Closing an energy window from both sides: 7 electrons in 6 orbitals of nitrogen difluoride with its N–F3 bond stretched to 2.40 Å

Nitrogen difluoride (F₂N, SMILES F[N]F, with its heavy atoms numbered from the left), with its N–F3 bond stretched from 1.33 to 2.40 Å. Bond lengths in Å: F1–N 1.33. We keep 7 electrons in 6 atom-centred combinations of ROHF/cc-pVDZ orbitals of the doublet, and freeze the other 18. They are 1 = sp(F1→N), 2 = sp(N→F1), 3 = p(N→F3), 4 = p(F3→N), 5 = s(N), 6 = pz(N).

H = Σ h_pq E_pq + ½ Σ (pq|rs)(E_pq E_rs − δ_qr E_ps), where E_pq = a_p†a_q + b_p†b_q, and a and b annihilate up and down electrons. Our bounds are for this finite model, defined by these rounded integrals, with h_pq = h_qp, (pq|rs) = (qp|rs) = (rs|pq) and all others zero. Repulsion integrals under 2 were replaced by their mean field. All energies are in millihartree.
h11 = −3524, h22 = −3956, h33 = −3629, h44 = −2223, h55 = −4002, h66 = −3667, h12 = −525, h13 = −7, h14 = 1, h15 = −172, h23 = −23, h24 = 1, h25 = −233, h34 = 18, h35 = −74, h45 = −20
(11|11) = 1138, (11|22) = 550, (11|33) = 440, (11|44) = 197, (11|55) = 376, (11|66) = 449, (22|22) = 877, (22|33) = 681, (22|44) = 231, (22|55) = 677, (22|66) = 701, (33|33) = 696, (33|44) = 254, (33|55) = 667, (33|66) = 640, (44|44) = 855, (44|55) = 234, (44|66) = 229, (55|55) = 761, (55|66) = 687, (66|66) = 728
(12|12) = 18, (13|13) = 4, (15|15) = 7, (16|16) = 4, (23|23) = 48, (25|25) = 87, (26|26) = 50, (34|34) = 4, (35|35) = 124, (36|36) = 35, (56|56) = 130
(11|12) = 17, (11|13) = −3, (11|14) = −3, (11|15) = −49, (11|23) = 3, (11|25) = 77, (11|34) = −18, (11|35) = −6, (22|12) = 33, (22|14) = −2, (22|15) = 12, (22|23) = 4, (22|25) = 68, (22|34) = −16, (33|12) = 5, (33|15) = 11, (33|23) = 6, (33|25) = 17, (33|34) = −12, (33|35) = 21, (44|14) = 3, (44|15) = 3, (44|23) = 7, (44|25) = −4, (44|34) = −4, (44|35) = 38, (44|45) = −9, (55|12) = −7, (55|13) = 3, (55|15) = 26, (55|23) = −11, (55|25) = −54, (55|34) = −13, (55|35) = −15, (66|12) = 5, (66|15) = 11, (66|25) = 20, (66|34) = −14, (66|35) = 3
(12|25) = 20, (12|35) = −2, (13|23) = −2, (15|25) = −13, (16|26) = −2, (23|24) = −2, (23|25) = 3, (23|35) = 31, (25|34) = −2, (25|35) = −8, (26|36) = 3, (26|56) = 34, (34|35) = 5, (35|45) = −3, (36|56) = 7

We want a narrow window on the energy E of the lowest doublet. Is the lower bound or the trial state more at fault? The variational 2-RDM (two-electron reduced density matrix) lower bound, or bootstrap, is a semidefinite program. Its unknowns are the one- and two-body moments (expectation values), and it minimizes ⟨H⟩ under conditions that the true state meets. The moments that it finds, the minimizer, need not be those of any state. They can be taken real, and averaged over spin rotations and the changes of orbitals' signs that leave H unchanged. For an open shell, averaging over rotations makes the program smaller but the bound weaker. We start with the sum rules ⟨N⟩ = 7, ⟨E_pq N⟩ = 7⟨E_pq⟩ and ⟨S²⟩ = ¾, and with ⟨O†O⟩ ≥ 0 for every O that removes two electrons (the P condition), adds two (Q) or moves one (G). At each step we try further conditions, going on to larger ones, up to a limit, if none gains much. We shortlist them by their results, and from that list keep the cheapest that gains at least two thirds as much as the best. We then try some larger trial states, and take the smallest that would gain more than that condition did. As if full CI were out of reach, we allow at most 178 coefficients.

For orbital 1, say, n1 = E11, m1 = 2 − n1, q1 = n1 − 1, S1 is its spin, and s1 projects on single occupation. A configuration lists the number of electrons in each orbital. The upper bound comes from a cheap configuration-interaction (CI) trial state, here CI with a fixed number of electrons in each group of orbitals (2 in {1,2}, 2 in {3,4}, 3 in {5,6}), at −15875.932. Its main configurations, with their weights rounded down, are 111121 50.8%, 201121 34.3%, 021121 7.5%, 110221 3.6%, 200221 1.9%, 020221 0.68%. We pair the orbitals whose charges are most anticorrelated in the minimizer, and later add configurations in order of their gains in perturbation theory. Numbers are computed in floating point unless they are called proved. Proved bounds are rounded outwards. Unproved energies and gains can be off by 1 in their last digit, as we round them so that they add up. Working uses the printed numbers, an expectation value given without working uses the unrounded moments, and a 0 may be a small number rounded.

Step 1. P, Q and G give −15897.983, which leaves a gap of 22.051. We show a few of the moments, rounded, in units of 10⁻⁴. We mostly pick ones that differ a lot from the trial state's, or that a test below depends on.
moment | meaning | trial state | minimizer
m5 | holes in s(N) | 0 | 231
s3 | p(N→F3) singly occupied | 9271 | 9048
S2·S4 | spin correlation of sp(N→F1) and p(F3→N) | −251 | −379
S3·S4 | spin correlation of p(N→F3) and p(F3→N) | −5542 | −6465
S4·S6 | spin correlation of p(F3→N) and pz(N) | −3575 | −2491
E25 | an electron from s(N) to sp(N→F1) | 0 | 66
E25² | a pair from s(N) to sp(N→F1) | 0 | −711
Against the trial state, the minimizer changes the terms of H that move no electrons by +7.72. Among the others, it saves most on moving an electron from s(N) to sp(N→F1) (−8.98), then a pair from s(N) to sp(N→F1) (−6.19), then an electron from p(N→F3) to p(F3→N) (−5.29).

Erdahl's T1 condition is ⟨O†O + OO†⟩ ≥ 0 for any sum O of products of three annihilators. The three-body terms cancel. T2 is like T1, but for products of a creator followed by two annihilators. The negative eigenvalues of the whole T1 matrix, over spin orbitals, add up to −2412 in those units, with most weight on products of the orbitals 346 (39%), 126 (7%), 123 (5%) and 124 (4%). Those of T2 add up to −13820, led by 3†36 (10%), 3†34 (10%), 4†34 (7%) and 6†34 (7%).

To find the numbered tests, we scan thousands of simple inequalities at the minimizer, and pick a few that it breaks, favouring short ones with a large estimated gain.

(1) This tests the spins and occupations of p(N→F3), p(F3→N) and pz(N) with the T2 operators u = E63a4 and v = E64a3, writing (u,v) for ⟨u†v + vu†⟩.
(u,u) = ⟨½ + ½ q3q4 − ½ q3q6 − ½ q4q6 − 2 S3·S6⟩ = 5000 + ½(−821) − ½(−12) − ½(5) − 2(2172) = 249
(v,v) = ⟨½ + ½ q3q4 − ½ q3q6 − ½ q4q6 − 2 S4·S6⟩ = 5000 + ½(−821) − ½(−12) − ½(5) − 2(−2491) = 9575
(u,v) = ⟨−¼ − ¼ q3q4 + ¼ q3q6 + ¼ q4q6 − S3·S4 + S3·S6 + S4·S6⟩ = −2500 − ¼(−821) + ¼(−12) + ¼(5) − (−6465) + 2172 + (−2491) = 3849.5
For O = 4u − v, (O,O) = 16(249) + 9575 − 8(3849.5) = −17237, which is impossible. The trial state gives 1710.

(2) W = 3 S3·S4 − 5 S3·S6 vanishes unless p(N→F3) has an unpaired electron. If only orbital 4 has one too, W ≥ −9/4, and if only 6 has, W ≥ −5/4. If both have, W is −½ in the quartet and −3 or 4 in the doublets. So W ≥ −3 s3.
⟨3 s3 + 3 S3·S4 − 5 S3·S6⟩ = 3(9048) + 3(−6465) − 5(2172) = −3111, which is impossible. The trial state gives 305.

Braces limit O to some orbitals. Three sets in braces give the orbitals for each of O's three factors. We can ask that a few orbitals have a positive reduced density matrix, with only the electron numbers and spins that the other orbitals can complete. Its higher moments are new unknowns, shared with any other condition on those orbitals.
A condition's cost is its number of Lagrange multipliers: one for an equation or inequality, and r(r + 1)/2 for each spin block with r rows, which makes 2034 for P, Q and G. Its least eigenvalue is that of its matrix at the current minimizer, in the moments' units, with a row for each distinct product of operators. Its gain is the rise in the bound when we add it and solve again. A density matrix has a row for each allowed state. Higher moments are chosen to make the least eigenvalue as large as possible, even where kept conditions share them.
To search for good orbitals for a type of condition, we estimate the gains of many choices, solve with up to three of the most promising, and list the best. Other candidates may just take the orbitals of a numbered test. In all we solve with 13 conditions, and list 8.
condition | cost | least eigenvalue | gain
T2 on {6}†{3}{4} | 4 | −434 | 1.931
T2 on {4,5} | 39 | −1.3 | 0.000
T1 on {6}{1,4}{2,3} | 46 | −448 | 2.223
density matrix of {3,4,6} | 104 | −56 | 2.467
(2) for every choice of orbitals | 120 | – | 1.741
(1) for every choice of orbitals | 120 | – | 1.512
T1 on {3,4,5,6} | 220 | −484 | 2.730
T2 on {3,4,6}†{3,6}{4,6} | 276 | −729 | 2.275
We keep T2 on {6}†{3}{4}, and the gap falls to 20.120.

We can also lower the upper bound. The trial state has 34 coefficients, one for each spin-adapted configuration, and we try some with more.
trial state | coefficients | fall in energy
the same CI with 221101, 211111 and 121111 added | 46 | 5.850
CI with at most one singly occupied orbital | 60 | −629.859
the same CI with 221101, 211111, 121111, 112111, 202111, 112201, 111211 and 210121 added | 62 | 8.413
We move to the same CI with 221101, 211111 and 121111 added, at −15881.782, and the gap falls to 14.270.

Step 2.
moment | meaning | trial state | minimizer
S2·S4 | spin correlation of sp(N→F1) and p(F3→N) | −182 | −397
S2·S6 | spin correlation of sp(N→F1) and pz(N) | 189 | 391
E35 | an electron from s(N) to p(N→F3) | 0 | 644
E35² | a pair from s(N) to p(N→F3) | 0 | −326
E65E16 | electrons from s(N) to pz(N) and from pz(N) to sp(F1→N) | 266 | 553

The negative eigenvalues of T1 add up to −2020, led by 346 (15%), 126 (8%), 123 (7%) and 124 (6%). Those of T2 add up to −8283, led by 4†46 (5%), 3†36 (4%), 4†36 (4%) and 6†34 (3%).

(3) This tests the amplitude for moving an electron from s(N) to sp(F1→N) with the T2 operators u = E62a1, v = E61a2 and w = E65a2.
(u,u) = ⟨½ + ½ q1q2 − ½ q1q6 − ½ q2q6 − 2 S2·S6⟩ = 2014
(v,v) = ⟨½ + ½ q1q2 − ½ q1q6 − ½ q2q6 − 2 S1·S6⟩ = 3462
(w,w) = ⟨½ + ½ q2 − ½ q6 − ½ q2m5 − ½ q2q6 + ½ m5q6 − 2 S5·S6⟩ = 3585
(u,v) = ⟨−¼ − ¼ q1q2 + ¼ q1q6 + ¼ q2q6 − S1·S2 + S1·S6 + S2·S6⟩ = 2815
(u,w) = ⟨½ E25E12 − ½ E65E16⟩ = −359
(v,w) = ⟨½ E15 + ½ E15q2 + E65E16⟩ = 517
For O = 4u − 3v + w, (O,O) = 16(2014) + 9(3462) + 3585 − 24(2815) + 8(−359) − 6(517) = −6567, which is impossible. The trial state gives 2688.

T2′ extends T2 by letting each of its two squares add its own single annihilators, on any of the same orbitals, to O.
We solve with 24 conditions, and list 9. From a long list like this one we also drop some at random, but never the best of all.
condition | cost | least eigenvalue | gain
(3) with any coefficients | 6 | −262 | 0.197
T2 on {1,2} | 39 | 6.7 | 0.000
T2 on {1,2}†{6}{1,2,5} | 99 | −85 | 0.852
T1 on {2}{1,2,5}{1,3,5,6} | 151 | −80 | 1.445
T1 on {3,4,5,6} | 220 | −217 | 0.799
density matrices of {1,2,3}, {1,2,4}, {1,2,5} and {1,2,6} | 416 | −6.4 | 3.103
T2 on {1,2,5} | 423 | −31 | 0.633
T1 on {1,2,3,4,5} | 875 | −100 | 2.973
T2′ on {1,2,5}†{1,2}{1,3,5} | 981 | −71 | 1.974
We keep the density matrices of {1,2,3}, {1,2,4}, {1,2,5} and {1,2,6}, and the gap falls to 11.167.

trial state | coefficients | fall in energy
the same CI with 112111, 202111 and 112201 added | 55 | 2.223
the same CI with 112111, 202111, 112201, 111211, 210121, 220201, 202201, 102121 and 201211 added | 68 | 3.478
We move to the same CI with 112111, 202111, 112201, 111211, 210121, 220201, 202201, 102121 and 201211 added, at −15885.260, and the gap falls to 7.689.

Step 3.
moment | meaning | trial state | minimizer
s3 | p(N→F3) singly occupied | 9247 | 9014
s6 | pz(N) singly occupied | 10000 | 9897
q3q4 | excess electrons in p(N→F3) times excess electrons in p(F3→N) | −709 | −758
S4·S6 | spin correlation of p(F3→N) and pz(N) | −3608 | −3491
E15 | an electron from s(N) to sp(F1→N) | 7 | 96
Against the trial state, the minimizer changes the terms of H that move no electrons by +7.45. Among the others, it saves most on moving an electron from s(N) to sp(F1→N) (−3.20), then a pair from s(N) to p(N→F3) (−2.28), then an electron from sp(N→F1) to p(N→F3) (−2.00).

The negative eigenvalues of T1 add up to −1373, led by 346 (18%), 124 (10%), 126 (6%) and 123 (6%). Those of T2 add up to −5859, led by 3†36 (5%), 3†12 (4%), 5†56 (4%) and 4†12 (3%).

(4) This tests the amplitude for moving an electron from s(N) to p(N→F3) with the T2 operators u = E63a4, v = E64a3 and w = E65a4.
(u,u) = ⟨½ + ½ q3q4 − ½ q3q6 − ½ q4q6 − 2 S3·S6⟩ = 290
(v,v) = ⟨½ + ½ q3q4 − ½ q3q6 − ½ q4q6 − 2 S4·S6⟩ = 11651
(w,w) = ⟨½ + ½ q4 − ½ q6 − ½ q4m5 − ½ q4q6 + ½ m5q6 − 2 S5·S6⟩ = 5304
(u,v) = ⟨−¼ − ¼ q3q4 + ¼ q3q6 + ¼ q4q6 − S3·S4 + S3·S6 + S4·S6⟩ = 1837
(u,w) = ⟨½ E35 + ½ E35q4 + E65E36⟩ = 362
(v,w) = ⟨½ E45E34 − ½ E65E36⟩ = −565
For O = 12u − 2v − w, (O,O) = 144(290) + 4(11651) + 5304 − 48(1837) − 24(362) + 4(−565) = −5456, which is impossible. The trial state gives 2814.

Doublet or quartet limits O to that spin.
We solve with 14 conditions, and list 7.
condition | cost | least eigenvalue | gain
T2 on {6}†{4}{3,5} | 13 | −16 | 0.114
T2 on {6}†{2,4,5}{1,2,3,5} | 255 | −75 | 0.619
doublet T1 on {4,6}{2,3,5}{3,4,5,6} | 406 | −123 | 1.100
T2 on {3,4,6} | 423 | −137 | 0.354
density matrix of {3,4,5,6} | 846 | −4.1 | 1.364
T1 on {1,2,3,4,5} | 875 | −78 | 1.624
T1 on {1,4,5}{2,3,5}{1,2,3,4,6} | 1602 | −125 | 2.114
We keep T1 on {1,2,3,4,5}, and the gap falls to 6.065.

trial state | coefficients | fall in energy
the same CI with 022111, 022201 and 120121 added | 73 | 1.346
the same CI with 022111, 022201, 120121, 120211, 021211, 101221, 210211 and 222001 added | 82 | 1.929
We move to the same CI with 022111, 022201, 120121, 120211, 021211, 101221, 210211 and 222001 added, at −15887.189, and the gap falls to 4.136.

Step 4.
moment | meaning | trial state | minimizer
s3 | p(N→F3) singly occupied | 9191 | 9071
s6 | pz(N) singly occupied | 10000 | 9898
S3·S6 | spin correlation of p(N→F3) and pz(N) | 2164 | 2197
S4·S6 | spin correlation of p(F3→N) and pz(N) | −3598 | −3531
E25 | an electron from s(N) to sp(N→F1) | 78 | 52

The negative eigenvalues of T1 add up to −403, led by 346 (43%), 126 (16%), 336 (4%) and 446 (4%). Those of T2 add up to −2673, led by 3†36 (7%), 5†56 (6%), 6†34 (4%) and 5†45 (4%).

(5) This tests the amplitude for moving an electron from s(N) to p(N→F3) with the T2 operators u = E63a4, v = E64a3 and w = E64a5.
(u,u) = ⟨½ + ½ q3q4 − ½ q3q6 − ½ q4q6 − 2 S3·S6⟩ = 275
(v,v) = ⟨½ + ½ q3q4 − ½ q3q6 − ½ q4q6 − 2 S4·S6⟩ = 11731
(w,w) = ⟨½ + ½ q4 − ½ q6 − ½ q4m5 − ½ q4q6 + ½ m5q6 − 2 S4·S6⟩ = 12379
(u,v) = ⟨−¼ − ¼ q3q4 + ¼ q3q6 + ¼ q4q6 − S3·S4 + S3·S6 + S4·S6⟩ = 1797
(u,w) = ⟨½ E45E34 − ½ E65E36⟩ = −597
(v,w) = ⟨½ E35q4 − ½ E35q6⟩ = −57
For O = 20u − 3v + w, (O,O) = 400(275) + 9(11731) + 12379 − 120(1797) + 40(−597) − 6(−57) = −11220, which is impossible. The trial state gives 13686.

We solve with 20 conditions, and list 9.
condition | cost | least eigenvalue | gain
T2 on {6}†{4}{3,5} | 13 | −19 | 0.133
T2 on {3,4,6} | 423 | −85 | 0.289
T2′ on {3,4,6} | 606 | −102 | 0.316
density matrix of {3,4,5,6} | 846 | −3.4 | 0.842
density matrix of {1,2,5,6} | 846 | −1.1 | 0.929
T1 on {1,4,5}{2,3,5}{1,2,3,4,6} | 1602 | −92 | 0.623
doublet T1 on {2,4,5}{1,2,3,4,6}{1,2,4,5,6} | 1770 | −90 | 0.699
all of T1 | 2695 | −105 | 0.818
T2 on {1,2,3,5}†{1,4,5}{1,2,3,4} | 3906 | −20 | 0.677
We keep the density matrix of {1,2,5,6}, and the gap falls to 3.207.

trial state | coefficients | fall in energy
the same CI with 011221, 122011 and 122101 added | 88 | 0.175
the same CI with 011221, 122011, 122101, 220111, 211201, 212011, 012121 and 002221 added | 97 | 0.239
The condition gained more, so the trial state stays.

We stop here, at our limit of four steps.

These four additions cost 2141. Leaving out each addition in turn would lose 2.120, 0.453, 1.251 and 0.929. For comparison, with the last trial state, P, Q and G would leave 4.546 with all of T1 at a cost of 2695, or 0.458 with all of T2′ at a cost of 30201.

For the member of the multiplet with Sz = S, which S₊ annihilates, instead of the average over rotations, P, Q and G alone would cost 5772 and leave an energy gap of 4.873.

For the conditions that we kept, the Lagrange multipliers write H as a constant plus terms with nonnegative expectation values (a sum-of-squares certificate, too long to print). Rounding them and the trial state, checking in exact arithmetic and rounding the result outwards proves −15890.397 ≤ E ≤ −15887.188.
Evaluating the certificate in the trial state shows where the remaining gap is, rounded so as to add up: 0.093 in P, 0.497 in Q, 0.945 in G, 0.209 in T2 on {6}†{3}{4}, 0.398 in the density matrices of {1,2,3}, {1,2,4}, {1,2,5} and {1,2,6}, 0.564 in T1 on {1,2,3,4,5} and 0.501 in the density matrix of {1,2,5,6}. Full CI, which is affordable here, gives −15887.477, so 0.288 of the gap is the trial state's own error.